Temple's bound with a proved gap for a 12-site piece of the triangular lattice in the Hubbard model

The sites, with one orbital each, lie on a triangular grid:

     1   2   3
   4   5   6   7
 8       9      10
  11  12

The 18 nearest-neighbour bonds are 1–2–3, 4–5–6–7, 11–12, 1–4, 1–5, 2–5, 2–6, 3–6, 3–7, 4–8, 5–9, 6–9, 7–10, 8–11 and 9–12. The Hamiltonian is H = −t Σ hᵢⱼ + U Σ nᵢ↑nᵢ↓, where hᵢⱼ = Σσ (c†ᵢσ cⱼσ + h.c.) hops along a bond. Here t = 1 and U = 4, so energies are in units of t.

With five electrons and total spin 1/2, this finite lattice model has 8,580 multiplets, with energies E₀ ≤ E₁ ≤ …. We bound E₀ from both sides, using only products of the Hamiltonian with vectors.

Bounds are rounded outwards: lower ones (including Temple's ρ) down, and upper ones (the mean energies) up. Differences and percentages come from the printed numbers.

Temple's inequality says that a state with mean energy m and variance σ² gives E₀ ≥ m − σ²/(ρ − m), provided that m < ρ ≤ E₁. It follows from ⟨(H − E₀)(H − ρ)⟩ ≥ 0. A Ritz value for E₁ is an upper bound, so it can't serve as ρ. But the repulsion is positive, so no level Eⱼ falls as U grows, and at U = 0 all are known. The one-electron levels are −3.6556, −2.0164, −1.5438, −1.1286, −0.4822, −0.0247, 0.6294, 1.0850, 1.4102, 1.6274, 1.8652 and 2.2340. Listing their occupations from the lowest up, the free doublets begin:

level | occupations | energy
E₀ | 221 | −12.8878
E₁ | 2201 | −12.4726
E₂ | 212 | −12.4152
E₃–E₄ | 2111 | −12.0000
E₅ | 22001 | −11.8262
E₆ | 2102 | −11.5848
E₇ | 2021 | −11.5274
E₈ | 220001 | −11.3687
E₉–E₁₀ | 21101 | −11.3536
E₁₁ | 2012 | −11.1122
E₁₂–E₁₃ | 21011 | −10.9384

The free E₁ gives ρ = −12.473, but at U = 4 the best trial state has m = −11.521358, which is above it. So start from E₁₂ ≥ −10.939 and raise U in steps, with the start and the steps planned from the numerical low spectrum up to the final U. Eⱼ ≥ x means that at most j levels lie below x, so finding i of them in a window under x leaves at most j − i below the window, there and at all larger U. Residuals verify each value to 10⁻⁴ (0.3 s in all, without the planning).

U | known | eigenvalues found below that | conclusion
0.35 | E₁₂ ≥ −10.939 | −10.94191 | E₁₁ ≥ −10.943
0.8 | E₁₁ ≥ −10.943 | −10.9527, −10.9750, −11.0060, −11.1233, −11.1786 | E₆ ≥ −11.179
1.3 | E₆ ≥ −11.179 | −11.1998 | E₅ ≥ −11.200
1.8 | E₅ ≥ −11.200 | −11.2054, −11.2726 | E₃ ≥ −11.273
3 | E₃ ≥ −11.273 | −11.2806, −11.3231 | E₁ ≥ −11.324

So ρ = −11.324 is valid at U = 4, whereas such a chain from E₈ or E₁₁ is estimated to end near −11.57 or −11.51. The trial states are Lanczos vectors grown from the free ground doublet, which has Σ⟨nᵢ↑nᵢ↓⟩ = 0.057 + 0.041 + 0.055 + 0.067 + 0.081 + 0.089 + 0.061 + 0.022 + 0.016 + 0.003 + 0.020 + 0.010 = 0.522, and so m ≈ −12.8878 + 4×0.522. The tridiagonal matrix begins with −10.80, −1.79, 1.55, 0.29, −0.99 on its diagonal and 2.41, 3.46, 6.86, 5.41 beside it. Lehmann's bound is Temple's for the vector of the same Krylov space that makes it highest. Widths are shares of the 0.721 that m gains in all.

Lanczos steps | m ≥ E₀ | σ² | ρ − m | Temple | width | Lehmann | width
0 | −10.800 | 5.80 | −0.524 | no bound | – | no bound | –
1 | −11.403 | 0.706 | 0.079 | −20.4 | 1248% | −19.9 | 1179%
2 | −11.4623 | 0.233 | 0.1383 | −13.15 | 234% | −12.74 | 177%
3 | −11.491 | 0.109 | 0.167 | −12.15 | 91% | −11.90 | 57%
4 | −11.507 | 0.0558 | 0.183 | −11.82 | 43% | −11.68 | 24%
6 | −11.5174 | 0.0131 | 0.1934 | −11.586 | 9.5% | −11.552 | 4.8%
8 | −11.5196 | 0.00381 | 0.1956 | −11.540 | 2.8% | −11.5285 | 1.2%
10 | −11.52048 | 0.00162 | 0.19648 | −11.5288 | 1.2% | −11.5235 | 0.42%
12 | −11.5209 | 0.00128 | 0.1969 | −11.5275 | 0.92% | −11.5224 | 0.21%
15 | −11.521297 | 0.000278 | 0.197297 | −11.5228 | 0.21% | −11.52172 | 0.059%
20 | −11.521358 | 0.0000079 | 0.197358 | −11.521399 | 0.0057% | −11.521378 | 0.0028%

Taking E₀ ≈ −11.521358, after four steps the upper bound is off by 0.014 and Temple's by 0.30. The inequality allows the admixed states to sit at ρ, 0.197 above E₀, while their typical excitation energy σ²/(m − E₀) is 0.0558/0.014 ≈ 4.0. The numerical E₁ ≈ −11.116 in place of ρ would narrow Temple's last bracket by a factor of 2.05. Temple's last bound is −11.521399, and Lehmann's best gives −11.521378 ≤ E₀ ≤ −11.521358. This doublet is nondegenerate, with the next at least 0.197358 higher.